Anticommuting sets for the XYZ model on an infinite stub chain

Each site has a spin ½ with Pauli matrices X, Y, Z, and a string is a product of these. H is the sum of h over all shifts of the site numbers by multiples of 3. Enclose the ground-state energy per cell, e₀, for
  (a) h = −2X₁X₂ − 2X₁X₃ − 2X₃X₄ − Y₁Y₂ − Y₁Y₃ − 2Y₃Y₄ + Z₁Z₂ + 3Z₁Z₃ + 3Z₃Z₄
  (b) h = 4X₁X₂ + 4X₁X₃ + X₃X₄ + 2Y₁Y₂ + Y₁Y₃ + Y₃Y₄ + 2Z₁Z₂ + Z₁Z₃ + 4Z₃Z₄

Bounds are rounded outwards (lower ones down, upper ones up). Percentages come from the rounded numbers as printed.

(a) Giving each term its own lowest eigenvalue, e₀ ≥ −17. After averaging the state over shifts, a string and its shifts have the same mean. These terms anticommute:
  X₁X₂ with Y₁Y₃, Z₁Z₃
  X₁X₃ with Y₁Y₂, Y₃Y₄, Z₁Z₂, Z₃Z₄
  X₃X₄ with Y₁Y₃, Z₁Z₃, Y₄Y₅, Y₄Y₆, Z₄Z₅, Z₄Z₆
  Y₁Y₂ with Z₁Z₃
  Y₁Y₃ with Z₁Z₂, Z₃Z₄
  Y₃Y₄ with Z₁Z₃, X₄X₅, X₄X₆, Z₄Z₅, Z₄Z₆
  Z₃Z₄ with X₄X₅, X₄X₆, Y₄Y₅, Y₄Y₆
A sum Σ aP of mutually anticommuting strings squares to Σ a², so it is at least −√(Σ a²). Splitting the terms into such groups,
  −2X₃X₄ + Z₄Z₅ − Y₄Y₆ ≥ −√(4 + 1 + 1) = −√6
  3Z₃Z₄ − Y₄Y₅ − 2X₄X₆ ≥ −√(9 + 1 + 4) = −√14
  −2Y₃Y₄ − 2X₄X₅ + 3Z₄Z₆ ≥ −√(4 + 4 + 9) = −√17
and e₀ ≥ −√6 − √14 − √17 ≥ −10.3143.

Putting a = ⟨P⟩ gives Σ⟨P⟩² ≤ 1 on any such set. These inequalities can be added with weights, even where the sets overlap. The weighted sets
  6 × {Z₃Z₄, X₄X₆, Y₄Y₅}
  2 × {X₃X₄, Y₄Y₅, Z₄Z₆}
  6 × {Y₃Y₄, X₄X₅, Z₄Z₆}
  3 × {X₃X₄, Y₄Y₆, Z₄Z₅}
  1 × {Z₃Z₄, X₄X₅, Y₄Y₆}
add up to 7⟨X₁X₂⟩² + 6⟨X₁X₃⟩² + 5⟨X₃X₄⟩² + 8⟨Y₁Y₂⟩² + 4⟨Y₁Y₃⟩² + 6⟨Y₃Y₄⟩² + 3⟨Z₁Z₂⟩² + 8⟨Z₁Z₃⟩² + 7⟨Z₃Z₄⟩² ≤ 18. By Cauchy–Schwarz, with each squared coupling divided by its coefficient in that sum,
  ⟨h⟩² ≤ 18·(4/7 + 4/6 + 4/5 + 1/8 + 1/4 + 4/6 + 1/3 + 9/8 + 9/7) = 3669/35,
so e₀ ≥ −10.2386.

For an upper bound, start from the uniform mixture with Z₁Z₂ = Z₁Z₃ = Z₃Z₄ = −1, repeated every three sites. With c = cos θ and s = sin θ, U = exp(iθG/2) has U†PU = cP + i·sPG if P anticommutes with G. Apply U, with all its repeats, in turn for
  G = Y₃X₄Z₅, c₁ = 4/5, s₁ = −3/5
  G = Z₃Y₄X₅, c₂ = 12/13, s₂ = 5/13
  G = Y₁Z₂X₃, c₃ = 24/25, s₃ = 7/25
Only products of the fixed strings have nonzero means in the starting state, so ⟨X₁X₂⟩ = s₂ = 5/13, ⟨X₁X₃⟩ = c₁s₃ = 28/125, ⟨X₃X₄⟩ = −s₁c₃ = 72/125, ⟨Y₁Y₂⟩ = c₁s₂c₃ = 96/325, ⟨Y₁Y₃⟩ = c₁c₂s₃ = 336/1625, ⟨Y₃Y₄⟩ = −s₁c₂c₃ = 864/1625, ⟨Z₁Z₂⟩ = −c₁c₃ = −96/125, ⟨Z₁Z₃⟩ = −c₁²c₂ = −192/325, ⟨Z₃Z₄⟩ = −c₂c₃² = −6912/8125. This gives ⟨h⟩ = −2·(5/13) − 2·(28/125) − 2·(72/125) − 96/325 − 336/1625 − 2·(864/1625) − 96/125 + 3·(−192/325) + 3·(−6912/8125) = −9.0272.

Hence −10.2386 ≤ e₀ ≤ −9.0272, a gap of 13% of the trial energy's depth below the spectrum's mean (at 0). A ring of 12 sites gives −9.379 (uncertified).

(b) Term by term, e₀ ≥ −20. Grouping the terms,
  X₃X₄ + 2Z₄Z₅ + Y₄Y₆ ≥ −√(1 + 4 + 1) = −√6
  4Z₃Z₄ + 2Y₄Y₅ + 4X₄X₆ ≥ −√(16 + 4 + 16) = −6
  Y₃Y₄ + 4X₄X₅ + Z₄Z₆ ≥ −√(1 + 16 + 1) = −3√2
and e₀ ≥ −6 − 3√2 − √6 ≥ −12.6922.

The weighted sets
  6 × {Z₃Z₄, X₄X₆, Y₄Y₅}
  2 × {Y₃Y₄, X₄X₆, Z₄Z₅}
  3 × {Y₃Y₄, X₄X₅, Z₄Z₆}
  2 × {X₃X₄, Y₄Y₆, Z₄Z₅}
  4 × {Z₃Z₄, X₄X₅, Y₄Y₆}
add up to 7⟨X₁X₂⟩² + 8⟨X₁X₃⟩² + 2⟨X₃X₄⟩² + 6⟨Y₁Y₂⟩² + 6⟨Y₁Y₃⟩² + 5⟨Y₃Y₄⟩² + 4⟨Z₁Z₂⟩² + 3⟨Z₁Z₃⟩² + 10⟨Z₃Z₄⟩² ≤ 17. By Cauchy–Schwarz,
  ⟨h⟩² ≤ 17·(16/7 + 16/8 + 1/2 + 4/6 + 1/6 + 1/5 + 4/4 + 1/3 + 16/10) = 15623/105,
so e₀ ≥ −12.1980.

For an upper bound, start from the uniform mixture with X₁X₂ = X₁X₃ = X₃X₄ = −1, repeated every three sites. Apply U, with all its repeats, in turn for
  G = Y₁Z₂X₃, c₁ = 4/5, s₁ = 3/5
  G = Z₃Y₄X₅, c₂ = 12/13, s₂ = 5/13
  G = Y₁X₂Z₃, c₃ = 40/41, s₃ = 9/41
Then ⟨X₁X₂⟩ = −c₂c₃ = −480/533, ⟨X₁X₃⟩ = −c₁c₂² = −576/845, ⟨X₃X₄⟩ = −c₁c₃² = −1280/1681, ⟨Y₁Y₂⟩ = −s₁c₂c₃ = −288/533, ⟨Y₁Y₃⟩ = −c₁c₂s₃ = −432/2665, ⟨Y₃Y₄⟩ = −c₁s₂c₃ = −160/533, ⟨Z₁Z₂⟩ = −s₁ = −3/5, ⟨Z₁Z₃⟩ = −c₂s₃ = −108/533, ⟨Z₃Z₄⟩ = −s₂c₃ = −200/533. This gives ⟨h⟩ = 4·(−480/533) + 4·(−576/845) − 1280/1681 + 2·(−288/533) − 432/2665 − 160/533 + 2·(−3/5) − 108/533 + 4·(−200/533) ≤ −11.5368.

Hence −12.1980 ≤ e₀ ≤ −11.5368, a gap of 5.7% of the trial energy's depth below the spectrum's mean (at 0). A ring of 12 sites gives −11.689.